TM gap above band 4 of a square photonic crystal of round rods, with plane group p4

Light in the plane of an infinite crystal obeys −∇²E = (2πν)² εE, for the field perpendicular to the plane, where ν is 1 over the vacuum wavelength. The cell is spanned by perpendicular vectors of length 1. With centres in fractional coordinates, ε = 12 in discs of radius 0.07 centred at (0.2, 0.6), (0.4, 0.2), (0.6, 0.8) and (0.8, 0.4); and ε = 1 elsewhere. Bound max ν₄(k) and min ν₅(k) over the Brillouin zone.

Bounds, including that on |k|, are rounded outwards (lower ones down, upper ones up). So are the percentages that bound gap/midgap, which come from the printed bounds on ν.

Wave vectors are listed in the reciprocal basis, so exp(2πi G·r) is periodic for integers G = (h, j), and |G|² = h² + j². The discs fill f = 4×π×0.07² ≈ 0.06158 of the cell. So ε has mean 1.677 and Fourier coefficients 11 × f F S, where F = 2J₁(x)/x at x = 2π|G| × radius, and S is the mean of exp(−2πi G·r) over the centres. These are the first few, with each entry calculated from unrounded values:

G | G² | x | F | S | coefficient
(1, 0) | 1 | 0.44 | 0.976 | −0.25 | −0.165
(1, 1) | 2 | 0.62 | 0.952 | −0.25 | −0.161
(2, 0) | 4 | 0.88 | 0.906 | −0.25 | −0.153
(2, 1) | 5 | 0.98 | 0.884 | 1 | 0.599
(1, 2) | 5 | 0.98 | 0.884 | −0.25 | −0.150
(2, 2) | 8 | 1.24 | 0.819 | −0.25 | −0.139
(3, 0) | 9 | 1.32 | 0.798 | −0.25 | −0.135

Write [g] for a function's matrix in the kept plane waves. Ritz's method, with [ε], gives upper bounds. By Cauchy–Schwarz, multiplication by a positive g is at least the operator that is [1/g]⁻¹ on those waves and 0 on the rest. Apply that to g = c − ε, with a constant c > 12. The omitted waves then decouple and see ε = c. So replacing [ε] by c − [1/g]⁻¹ gives lower bounds, so long as each omitted wave has |k + G|² ≥ cν².

Symmetry and time reversal leave 1/4 of the zone, a triangle with corners Γ = (0, 0), M = (1/2, 1/2) and M′ = (1/2, −1/2). There |k| ≤ 0.708, so c = (least omitted |G| − 0.708)²/0.96², rounded down, serves up to ν = 0.96. Where a coarse search puts the edges:

waves | next G² | c | ν₄ at (3/8, 1/8) | ν₅ at M | time
13 | 5 | 2.53 | ≤ 0.739, no lower bound | ≤ 0.994, no lower bound | 2 ms
45 | 16 | 11.7 | ≤ 0.686, no lower bound | ≤ 0.890, no lower bound | 3 ms
137 | 45 | 39 | [0.652, 0.666] | [0.8548, 0.8638] | 24 ms
349 | 113 | 106 | [0.6609, 0.6642] | [0.8600, 0.8618] | 0.2 s

With 349 waves, the symmetry points and corners have:

k | vacuum ν² | ν₄ | ν₅
Γ | 0, 1 (×4) | [0.619, 0.623] | [0.894, 0.896]
X = (1/2, 0) | 1/4 (×2), 5/4 (×4) | [0.660, 0.664] | [0.894, 0.896]
M | 1/2 (×4), 5/2 (×8) | [0.592, 0.595] | [0.860, 0.862]

The quadratic form is convex in k. So on a triangle, the top Ritz value in the centre's four lowest states is greatest at a corner, and bounds ν₄ from above. Five triangles give ν₄ ≤ 0.7090, as the worst cell keeps the better bound that the same test gave on a larger cell, from which it was cut:

corners | its ν there | bound kept from a larger cell
Γ, (1/4, 1/4), (1/2, 0) | 0.6721, 0.6793, 0.6813 | –
Γ, (1/2, 0), (1/4, −1/4) | 0.6708, 0.6957, 0.6776 | –
(1/4, −1/4), (1/2, 0), M′ | 0.6732, 0.7191, 0.6239 | 0.7090 on Γ, (1/2, 0), M′
(1/4, 1/4), (1/2, 1/4), (1/2, 0) | 0.6692, 0.6534, 0.6806 | –
(1/4, 1/4), M, (1/2, 1/4) | 0.6883, 0.6060, 0.6497 | –

For ν₅, take the lower-bound form, replace it by its tangent in k at the centre, and add a large penalty, of rank four, on its own four lowest states there. The least eigenvalue is then at most ν₅², and concave in k, so it's least at a corner. Five triangles give ν₅ ≥ 0.8093:

corners | its ν there
Γ, (1/4, 1/4), (1/2, 0) | 0.8450, 0.8601, 0.8550
Γ, (1/2, 0), (1/4, −1/4) | 0.8437, 0.8497, 0.8640
(1/4, −1/4), (1/2, 0), M′ | 0.8649, 0.8459, 0.8093
(1/4, 1/4), (1/2, 1/4), (1/2, 0) | 0.8596, 0.8617, 0.8737
(1/4, 1/4), M, (1/2, 1/4) | 0.8605, 0.8369, 0.8633

Now bisect the worst cell repeatedly, each half keeping its parent's bound if that is better.

triangles | max ν₄ ≤ | min ν₅ ≥ | gap/midgap ≥ | time
1 + 1 | 0.7851 | 0.5963 | not proved | 65 ms
5 + 5 | 0.7090 | 0.8093 | 13.2% | 0.4 s
20 + 20 | 0.6733 | 0.8587 | 24.2% | 1.8 s
80 + 80 | 0.6653 | 0.8600 | 25.5% | 7.4 s
240 + 80 | 0.6647 | 0.8600 | 25.6% | 11 s

So 0.6647 < ν < 0.8600 has no TM mode. Conversely ν₄ ≥ 0.6609 at (3/8, 1/8) and ν₅ ≤ 0.8618 at M′, which encloses both edges and limits the ratio to 26.4%. Before rounding, the cutoff's uncertainty in those two levels makes up 90% of the enclosures' combined width. Those two Ritz states hold 82% and 42% of their electric energy where ε = 12.

TE modes fill this gap: band 2 runs from below 0.481 at X = (1/2, 0) to above 0.905 at Γ.

With 145 waves and other sizes:

radius | max ν₄ | min ν₅
0.055 | [0.731, 0.766] | [0.904, 0.932]
0.065 | [0.671, 0.696] | [0.865, 0.882]
0.075 | [0.621, 0.641] | [0.837, 0.849]
0.085 | [0.579, 0.597] | [0.813, 0.824]

Raising ε anywhere lowers every frequency, so 0.766 < ν < 0.813 stays free of TM modes even if each radius errs independently by up to 0.015.